A correlation in the Ising antiferromagnet on the medial bow-tie lattice with two types of bond

The infinite medial bow-tie lattice has sites A to E in each cell (x,y). With a bare letter meaning cell 0, the bonds of type 1 are the translates of A–B, A–C, A–D(0,−1), A–E(0,−1), B–C(−1,0), B–D, C–E and D–E(−1,0); those of type 2 are the translates of B–C and D–E. Each site has a spin + or −, and δᵢⱼ is 1 for equal spins and 0 otherwise. The Boltzmann weight has a factor (2/3)^δᵢⱼ for each bond of type 1 and (1/6)^δᵢⱼ for each bond of type 2. Up to a shift of the energy's zero, that is H = −ΣJσᵢσⱼ with βJ₁ = −0.203 and βJ₂ = −0.896. Bound ⟨δᵢⱼ⟩ on sites A and D(0,−1), averaged over the lattice's symmetries, in any periodic Gibbs state.

Bounds are rounded outwards (lower ones down, upper ones up), and the gaps between them come from the printed numbers.

Averaging over lattice symmetries and reversing all spins keeps a state Gibbs. In a Gibbs state any finite set of free sites has Boltzmann probabilities given its boundary (the Dobrushin–Lanford–Ruelle equations), but the boundary's distribution is unknown. So any quantity's average lies between its least and greatest conditional mean, and terms that average to zero by symmetry may be added to it first. The tables give these conditional means, with one boundary state for each distinct row of means, and in each ⟨X⟩ is the wanted average.

Let site 0 = B be free, with the boundary 1 = A, 2 = C(−1,0), 3 = D, 4 = C. Take X = δ₀₁ and Y = δ₁₄. By symmetry ⟨X⟩ = ⟨Y⟩.
boundary | odds +:− | X | Y | X − (13/35)(X − Y) | X − (7/17)(X − Y)
++++ | 4:81 | 4/85 | 1 | 1193/2975 | 0.439
+++− | 16:9 | 16/25 | 0 | 0.402 | 0.376
++−+ | 1:9 | 1/10 | 1 | 0.434 | 0.471
++−− | 4:1 | 4/5 | 0 | 0.503 | 0.471
+−−+ | 1:4 | 1/5 | 1 | 0.497 | 9/17
+−−− | 9:1 | 9/10 | 0 | 0.566 | 9/17
X − (13/35)(X − Y) is least at ++++, so ⟨X⟩ ≥ 1193/2975. X − (7/17)(X − Y) is greatest at +−−+ and +−−−, so ⟨X⟩ ≤ 9/17.

Let site 0 = A be free, with the boundary 1 = B, 2 = C, 3 = D(0,−1), 4 = E(0,−1). Take X = (δ₀₁ + δ₀₂ + δ₀₃ + δ₀₄)/4.
boundary | odds +:− | X
++++ | 16:81 | 16/97
+++− | 4:9 | 21/52
++−− | 1:1 | 1/2
X is least at ++++, so ⟨X⟩ ≥ 16/97. X is greatest at ++−−, so ⟨X⟩ ≤ 1/2.

Let sites 0 = A and 1 = B be free, with the boundary 2 = C, 3 = D(0,−1), 4 = E(0,−1), 5 = C(−1,0), 6 = D. Take X = δ₀₁, Y = δ₀₂ and V = (δ₀₂ + δ₀₃ + δ₀₄)/3. By symmetry ⟨X⟩ = ⟨Y⟩ and ⟨X⟩ = ⟨V⟩.
boundary | odds ++:+−:−+:−− | X | Y | V | X − (4/11)(X − Y) + (1/19)(X − V) | X − (4/9)(X − Y) − (1/55)(X − V)
+++++ | 16:324:81:729 | 149/230 | 34/115 | 34/115 | 0.538 | 0.485
++++− | 16:144:81:324 | 68/113 | 32/113 | 32/113 | 0.503 | 0.454
+++−− | 16:64:81:144 | 32/61 | 16/61 | 16/61 | 0.443 | 0.403
++−++ | 4:81:9:81 | 17/35 | 17/35 | 52/105 | 0.485 | 2806/5775
++−+− | 4:36:9:36 | 8/17 | 8/17 | 25/51 | 0.470 | 0.471
++−−− | 4:16:9:16 | 4/9 | 4/9 | 13/27 | 227/513 | 0.445
+−−++ | 4:81:4:36 | 8/25 | 17/25 | 11/25 | 0.445 | 0.482
+−−+− | 1:9:1:4 | 1/3 | 2/3 | 4/9 | 0.449 | 0.484
+−−−− | 9:36:9:16 | 5/14 | 9/14 | 19/42 | 0.456 | 0.48586
X − (4/11)(X − Y) + (1/19)(X − V) is least at ++−−−, so ⟨X⟩ ≥ 227/513. X − (4/9)(X − Y) − (1/55)(X − V) is greatest at ++−++, so ⟨X⟩ ≤ 2806/5775.

Let sites 0 = A, 1 = B and 2 = C be free, with the boundary 3 = D(0,−1), 4 = E(0,−1), 5 = C(−1,0), 6 = D, 7 = B(1,0), 8 = E. Take X = (δ₀₁ + δ₀₂)/2, Y = δ₁₂ and V = (δ₃₄ + δ₆₈)/2. By symmetry ⟨Y⟩ = ⟨V⟩.
boundary | X | Y | V | X − (1/29)(Y − V) | X + (1/89)(Y − V)
++++++ | 77/158 | 71/395 | 1 | 0.516 | 0.478
+++++− | 343/712 | 0.146 | 1/2 | 0.494 | 0.478
++++−+ | 343/712 | 0.146 | 1 | 0.511 | 0.472
++++−− | 21/44 | 13/110 | 1/2 | 0.490 | 0.473
+++−+− | 8/17 | 13/85 | 1 | 0.500 | 0.461
+++−−+ | 8/17 | 13/85 | 1/2 | 0.483 | 0.467
+++−−− | 74/161 | 129/805 | 1 | 0.489 | 0.450
++−+−− | 74/161 | 129/805 | 1/2 | 0.471 | 0.456
++−−−− | 32/73 | 77/365 | 1 | 0.466 | 0.429
+−++++ | 0.4624 | 0.1957 | 1/2 | 0.473 | 0.459
+−+++− | 8/17 | 13/85 | 0 | 1147/2465 | 0.472
+−++−− | 21/44 | 13/110 | 0 | 0.473 | 0.478601
X − (1/29)(Y − V) is least at +−+++−, so ⟨X⟩ ≥ 1147/2465. X + (1/89)(Y − V) is greatest at +−++−−, so ⟨X⟩ ≤ 0.4787.

Using every such identity gives a linear program for the boundary states' probabilities. Each row below adds one set of free sites, which replaces any that it contains. Gaps are relative to |⟨δᵢⱼ⟩ − 1/2|, the distance from random states, which is 0.0279 at the last row's midpoint.
region added | unknowns | ⟨δᵢⱼ⟩ ≥ | ⟨δᵢⱼ⟩ ≤ | gap | time
each single site | 13 | 0.415 | 0.500 | 305% | 0.01 s
A, B | 16 | 0.442 | 0.486 | 158% | <0.01 s
B, C | 26 | 0.465 | 0.480 | 54% | 0.01 s
C(−1,0), B | 46 | 0.465 | 0.479 | 50% | 0.03 s
A, B, C | 40 | 0.465 | 0.478 | 47% | 0.01 s
D(0,−1), A, B | 60 | 0.4677 | 0.4768 | 33% | 0.02 s
B, C, D, E | 74 | 0.4682 | 0.4757 | 27% | 0.03 s
B(0,−1), C(0,−1), D(0,−1), E(0,−1), A | 76 | 0.4694 | 0.4752 | 21% | 0.04 s
A, B, C, D, E, A(0,1) | 84 | 0.4695 | 0.4752 | 20% | 0.05 s
B, C, D, E, B(1,0), C(1,0), D(1,0) | 192 | 0.4706 | 0.4737 | 11% | 0.3 s

In row 9, the range is [0.4573, 0.4817] from one region and its own symmetries alone, the same with identities between single sites and [0.4694, 0.4752] with those between pairs. With the weight (2/3)^(δᵢⱼ) changed to w^(δᵢⱼ), row 9 gives [0.3596, 0.4688] at w = 1/3, [0.4405, 0.4671] at w = 1/2, [0.4837, 0.4850] at w = 4/5 and [0.4903, 0.4908] at w = 7/8.